Choosing moments to bound the energy of a 12-site piece of the triangular lattice in the attractive Hubbard model

The sites, with one orbital each, lie on a triangular grid:

 1   2
   3   4   5       6
         7   8   9  10
              11
            12

The 17 nearest-neighbour bonds are 1–2–3–4–5, 7–8–9–10, 11–12, 1–3, 2–4, 4–7, 5–7, 5–8, 6–9, 6–10, 8–11 and 9–11. The Hamiltonian is H = −t Σ hᵢⱼ + U Σ nᵢ↑nᵢ↓, where hᵢⱼ = Σσ (c†ᵢσ cⱼσ + h.c.) hops along a bond. Here t = 1 and U = −2, so energies are in units of t.

E₀ is the lowest energy of this finite lattice model with 12 electrons. Which of 10 families of constraints raise a lower bound on it most cheaply?

Bounds are rounded outwards (lower ones down, upper ones up), and in the table of candidates, shares between 1.5% and 2% are rounded down. Unless stated otherwise, gaps and percentages come from the printed numbers.

The one-electron levels are −3.163, −2.598, −1.822, −1.099, −0.091, 0.518, 1 (three times), 1.449, 1.677 and 2.129, so 12 free electrons close a shell below a gap of 0.482, at a total of −16.51. With the interaction, the best determinant found gives E₀ ≤ −23.202, and a Lanczos vector of spin 0 over 853,776 determinants gives E₀ ≤ −23.814. Their difference, 0.612, serves as the correlation energy.

A ground state makes the matrix ⟨A†B⟩ positive semidefinite for A, B in any list of operators, and has ⟨A†(Σnᵢ − 12)⟩ = 0, so the least ⟨H⟩ under these conditions is a lower bound. The first list has 1, cᵢσ, nᵢ, nᵢ↑nᵢ↓, cᵢ↑cᵢ↓, the spins Sᵢ and their adjoints. Averaging over spin rotations and the eight permutations of the sites that preserve H leaves 288 unknown moments, and the bound is −28.510, which up to rounding is the free value plus U for six pairs. No state has the optimal moments found. They make site 6 empty, single and double with probabilities p₀ = 0.573, p₁ = 0.000 and p₂ = 0.427, for which Cauchy–Schwarz limits √(⟨h₆₉⟩² + ⟨h₆,₁₀⟩²) to √(8p₁)(√p₀ + √p₂) = 0.00, yet they have √(0.786² + 1.707²) = 1.88.

At site 2 the equations of motion are
  [c₂↑, H] = −c₁↑ − c₃↑ − c₄↑ − 2n₂↓c₂↑,
  [n₂↓c₂↑, H] = −2n₂↓c₂↑ − (n₂↓c₁↑ − S⁻₂c₁↓ + c†₁↓c₂↑c₂↓) − (n₂↓c₃↑ − S⁻₂c₃↓ + c†₃↓c₂↑c₂↓) − (n₂↓c₄↑ − S⁻₂c₄↓ + c†₄↓c₂↑c₂↓).
They suggest some of these 10 candidates, each taken together with adjoints, spin-rotated images and i ↔ j:
- Hubbard operators: nᵢ↓cᵢ↑ on the 12 sites
- bond hops: c†ᵢσ cⱼσ′ on the 17 bonds
- charge-dressed electrons: nᵢcⱼ↑ on the 17 bonds
- pair-dressed holes: c†ⱼ↓cᵢ↑cᵢ↓ on the 17 bonds
- exchange operators: Sᵢ·Sⱼ on the 17 bonds
- distant pair dressings: c†ₖ↓cᵢ↑cᵢ↓ on the 16 pairs i, k two bonds apart
- distant pairs: cᵢσ cₖσ′ on the 16 pairs i, k two bonds apart
- three-site operators: the spin-½ parts of c†cc, one factor per site, on the 24 connected triples
- two-site density matrices: ρ ⪰ 0 on the 17 bonds
- stationarity conditions: ⟨[H, A†B]⟩ = 0, true of any eigenstate, for A and B of the form cᵢ↑ or nᵢ↓cᵢ↑

Each round tries every candidate left. The table gives the share of the remaining gap that it closes, and in brackets the moments that it adds. Of those that close at least 2% and a third of the round's largest share, the best per added moment is kept. A row ends when its family is kept, and too large means over 3500 moments. We stop after six rounds. Figures for sets whose bounds aren't printed use unrounded values.

candidate | round 1 | round 2 | round 3 | round 4 | round 5 | round 6
Hubbard operators | 87% (114) | 80% (81)
bond hops | 82% (489) | 70% (468) | 25% (468) | 3% (415) | 3% (393) | 8% (357)
charge-dressed electrons | 0% (403) | 13% (370) | 57% (509)
pair-dressed holes | 0% (381) | 25% (360) | 25% (520) | 51% (812)
exchange operators | 0% (244) | 1% (244) | 0.1% (244) | 0% (244) | 0% (244) | 0% (244)
distant pair dressings | 0% (315) | 1.7% (315) | 5% (435) | 16% (779) | 20% (974)
distant pairs | 0% (181) | <0.1% (181) | 0% (163) | 0% (163) | 0% (128) | 8% (95)
three-site operators | 6% (2790) | 21% (2790) | too large | too large | too large | too large
two-site density matrices | 46% (33)
stationarity conditions | 0% (147) | 1% (138) | 3% (109) | 2% (109) | 1.9% (109) | 2% (109)

round | added | moments | largest block | seconds for the kept set | E₀ ≥ | gap/correlation energy
1 | two-site density matrices | 321 | 18 | 0.2 | −26.349 | 414%
2 | Hubbard operators | 402 | 18 | 0.2 | −24.313 | 82%
3 | charge-dressed electrons | 911 | 39 | 0.6 | −24.031 | 35%
4 | pair-dressed holes | 1723 | 60 | 3.2 | −23.921 | 17%
5 | distant pair dressings | 2697 | 78 | 8.1 | −23.900 | 14%
6 | distant pairs | 2792 | 78 | 10 | −23.893 | 13%

The pair-dressed holes work together with the two-site density matrices: they raise the bound by under 0.001 in round 1, but by 0.627 in round 2. Once the Hubbard operators are in, the gain from bond hops falls from 1.768 to 0.124. Leaving one family out of the final set multiplies its gap by 1.00 (two-site density matrices), 20 (Hubbard operators), 4.4 (charge-dressed electrons), 2.2 (pair-dressed holes), 1.35 (distant pair dressings) and 1.09 (distant pairs).

Here are some uncertified moments of the optima found, beside the symmetry-averaged trial state's.

moment | round 1 | round 2 | round 6 | trial state
⟨n₁⟩ | 1.357 | 1.408 | 1.577 | 1.639
⟨n₂⟩ | 0.764 | 0.727 | 0.663 | 0.654
⟨n₄⟩ | 1.119 | 1.125 | 1.167 | 1.166
⟨n₅⟩ | 0.831 | 0.811 | 0.764 | 0.775
⟨n₆⟩ | 0.941 | 0.873 | 0.881 | 0.852
⟨n₈⟩ | 1.019 | 1.022 | 0.992 | 0.965
⟨n₉⟩ | 0.908 | 0.903 | 0.877 | 0.868
⟨n₁↑n₁↓⟩ | 0.629 | 0.614 | 0.683 | 0.713
⟨n₂↑n₂↓⟩ | 0.299 | 0.218 | 0.168 | 0.158
⟨n₄↑n₄↓⟩ | 0.506 | 0.417 | 0.403 | 0.396
⟨n₅↑n₅↓⟩ | 0.345 | 0.266 | 0.215 | 0.215
⟨n₆↑n₆↓⟩ | 0.378 | 0.298 | 0.284 | 0.261
⟨n₈↑n₈↓⟩ | 0.447 | 0.348 | 0.303 | 0.281
⟨n₉↑n₉↓⟩ | 0.370 | 0.290 | 0.247 | 0.234
⟨h₁₂⟩ | 0.861 | 0.808 | 0.721 | 0.686
⟨h₂₃⟩ | 1.105 | 1.140 | 1.198 | 1.216
⟨h₂₄⟩ | 0.882 | 0.864 | 0.944 | 0.978
⟨h₄₅⟩ | 0.780 | 0.707 | 0.649 | 0.613
⟨h₅₇⟩ | 1.153 | 1.254 | 1.372 | 1.409
⟨h₅₈⟩ | 0.814 | 0.767 | 0.786 | 0.779
⟨h₆₉⟩ | 0.870 | 0.851 | 0.818 | 0.816

With the multipliers checked in interval arithmetic, the families kept give −23.893 ≤ E₀ ≤ −23.814. For other values of U, here is the bracket with the first list and Hubbard operators, and the share of it that one more family closes. Families that would need 1800 moments or more in the original model are left out.

U | −8 | 1 | 2 | 4 | 8 | 16
E₀ ≤ | −53.039 | −13.451 | −10.865 | −7.435 | −4.233 | −2.211
E₀ ≥ | −54.724 | −13.881 | −12.153 | −9.706 | −6.695 | −3.931
bond hops | 15% | 52% | 39% | 34% | 30% | 26%
charge-dressed electrons | 60% | 44% | 27% | 23% | 21% | 17%
pair-dressed holes | 26% | 22% | 18% | 13% | 10% | 6%
exchange operators | 0% | 0% | 0% | 0% | 0% | 0%
distant pair dressings | 4% | 8% | 3% | 1% | 0.4% | 0.1%
distant pairs | 0% | 0% | 0% | 0% | 0% | 0%
two-site density matrices | 23% | 24% | 22% | 20% | 21% | 22%
stationarity conditions | 1% | 1% | 0.1% | 0% | 0% | 0%